Ten spin-polarized electrons on Haldane's sphere at 2l = 17 with Coulomb repulsion in the n = 1 level

N = 10 spin-polarized electrons share the 18 orbitals of one Landau level on a sphere, a finite shell with l = 17/2. That is the value 2l = 2 N − 3 of the Moore–Read ν = 1/2 state. With n_m the number of pairs of angular momentum 2l − m (m odd), and Haldane's pseudopotentials V_m as coefficients,
H = 0.4861 n₁ + 0.3859 n₃ + 0.293 n₅ + 0.2527 n₇ + 0.2298 n₉ + 0.2156 n₁₁ + 0.2067 n₁₃ + 0.2016 n₁₅ + 0.1995 n₁₇.
These are the rounded values for 1/r (in units of e²/εℓ) in the n = 1 Landau level, with r the chord in magnetic lengths ℓ and radius √(15/2). There is no neutralizing background. Bound the ground-state energy E.

Bounds are rounded outwards (lower ones down, upper ones up), and the certificate's constant down. Gaps come from the printed numbers, and the shares of the excess are rounded to sum to 100%.

The 9 numbers n_m ≥ 0 sum to 45. Spread evenly over the pair states they give 14.600, the mean energy of all 43,758 states. The occupations 111000000111111100 of the L_z orbitals give E ≤ 14.138. An unrestricted determinant (0.1 s) gives E ≤ 14.109. The best vector in 1,514 occupation states (0.1 s) gives E ≤ 13.990. Gaps to the best upper bound are given as shares of the 0.610 gained below that mean.

Minimizing ⟨H⟩ over mean n_m, under conditions that every state obeys, bounds E from below. The rank-k density multipole has the square G_k = 10 + 2 Σ R_k(m) n_m ≥ 0, where the 6j symbol in R_k(m) = 18(−1)^m{17/2 17/2 17−m; 17/2 17/2 k} makes it a polynomial in x = (17 − m)(18 − m)/161.5 − 1: R₁ = x, R₂ = (969 x² + 6 x − 323)/640. The eight holes form h_m = n_m − (1/9) w_m ≥ 0 pairs in a channel of w_m states, so n₁ ≥ 11/3, n₃ ≥ 29/9, n₅ ≥ 25/9 and so on.
With G₁ alone, the minimum 12.694 has n₅ = 755/23 and n₇ = 280/23, where R₁ ≈ −0.034, −0.319 and G₁ = 0. Dually, with rounded multipliers, every V_m ≥ 0.2978 + 0.1415 R₁, and Σ R_k n_m ≥ −5, so E ≥ 45·0.2978 − 5·0.1415 ≥ 12.693.
With G₁ and G₂ alone, the minimum 13.675 has n₁ ≈ 6.69, n₅ ≈ 29.75 and n₁₇ ≈ 8.56, where R₂ ≈ 0.211, −0.503, 1.000 and G₁ = G₂ = 0. Dually, again with rounded multipliers, every V_m ≥ 0.3338 + 0.2018 R₁ + 0.0675 R₂, so E ≥ 45·0.3338 − 5·0.2693 ≥ 13.674.
With G₁, …, G₃ alone, the minimum 13.729 has n₁ ≈ 7.48, n₅ ≈ 27.19, n₁₃ = 545/63 and n₁₅ ≈ 1.68, where R₃ ≈ −0.211, 0.036, −0.358, −0.784 and G₁ = G₂ = G₃ = 0.
With G₁, …, G₆ alone, the minimum 13.798 has n₁ ≈ 6.83, n₃ ≈ 3.00, n₅ ≈ 22.99, n₉ ≈ 2.44, n₁₁ ≈ 4.98 and n₁₇ ≈ 4.76, where R₆ ≈ −0.362, 0.259, −0.335, 0.310, −0.222, 1.000 and G₁ = G₂ = G₃ = G₅ = G₆ = 0.
Each row gives the bound, and the multipole that its minimum violates most, both from unrounded n_m.
conditions | E ≥ | gap | worst multipole | time
G_k, k ≤ 1 | 12.694 | 212% | G₂ = −32 | <1 ms
G_k, k ≤ 2 | 13.675 | 52% | G₁₁ = −27 | <1 ms
G_k, k ≤ 3 | 13.729 | 43% | G₆ = −19 | <1 ms
G_k, k ≤ 4 | 13.729 | 43% | G₆ = −19 | <1 ms
G_k, k ≤ 5 | 13.729 | 43% | G₆ = −19 | <1 ms
G_k, k ≤ 6 | 13.798 | 31% | G₁₁ = −15 | 1 ms
G_k, k ≤ 8 | 13.821 | 28% | G₁₂ = −4.9 | 2 ms
G_k, k ≤ 10 | 13.823 | 27% | G₁₁ = −6.3 | 2 ms
G_k, k ≤ 12 | 13.853 | 22% | all ≥ 0 | 3 ms
all G_k, holes | 13.857 | 22% | all ≥ 0 | 5 ms
Onsager's choice, subtracting the potential's own multipole expansion, gives 12.969 (gap 167%).

A rounded certificate for the full linear program subtracts
0.1009 G₁ + 0.0321 G₂ + 0.0049 G₅ + 0.0032 G₆ + 0.0059 G₁₁ + 0.0053 G₁₂ + 0.0042 h₃ + 0.0018 h₁₁
from H, leaving the constant −1.50687 and pair energies ≥ 0.34134. So E ≥ 45·0.34134 − 1.50687 ≥ 13.853. The best trial state's excess of 0.137 over that sits, by unrounded values, in G₂ (31%), G₅ (19%), h₃ (12%), G₁₁ (12%), G₁₂ (11%) and G₆ (9%), with the other 6% in smaller terms. The unrounded certificate, which isn't printed, proves the stronger 13.857.

For cubic O, O†O + OO† has no three-body part, so it constrains the n_m too. Its positivity for O = a†a†a† (T1: 21 blocks up to 3×3, 40 ms) gives 13.905 (gap 14%). Adding O = a†a†a (T2: 25 blocks up to 9×9, 90 ms) gives 13.958 (gap 5.2%). In all, 13.958 ≤ E ≤ 13.990, with the lower bound from the run with T2, whose own certificate isn't printed.

The mean n_m at each optimum, and the structure factor from all the unrounded n_m (uncertified):
m | x | spread evenly | linear program | + T1, T2 | best trial
1 | 0.68 | 9.71 | 7.88 | 7.69 | 7.32
3 | 0.30 | 8.53 | 3.22 | 5.97 | 7.09
5 | −0.03 | 7.35 | 16.68 | 11.30 | 10.93
7 | −0.32 | 6.18 | 4.25 | 7.02 | 6.26
9 | −0.55 | 5.00 | 6.29 | 5.09 | 5.09
11 | −0.74 | 3.82 | 1.44 | 3.71 | 3.79
13 | −0.88 | 2.65 | 1.75 | 2.53 | 2.53
15 | −0.96 | 1.47 | 3.35 | 1.41 | 1.61
17 | −1.00 | 0.29 | 0.13 | 0.29 | 0.38
G_k/10 for k = 1, …, 12, linear program: 0, 0, 0.75, 1.58, 0, 0, 0.28, 1.33, 1.63, 0.09, 0, 0.
+ T1, T2: 0.00, 0.08, 0.88, 0.94, 0.40, 0.25, 0.59, 0.88, 0.80, 0.52, 0.30, 0.26.
Best trial: 0.00, 0.13, 0.70, 0.98, 0.54, 0.37, 0.52, 0.85, 0.72, 0.45, 0.27, 0.28.

Adding ⟨H⟩ ≤ 13.99 and extremizing each quantity proves that every ground state has 6.37 ≤ ⟨n₁⟩ ≤ 8.82, 4.50 ≤ ⟨n₃⟩ ≤ 9.09, 3.56 ≤ ⟨G₄⟩ ≤ 14.95 and G₁ ≤ 0.331. As L(L + 1) = 80.75 G₁, its angular momentum is L ≤ 4, out of a possible 40.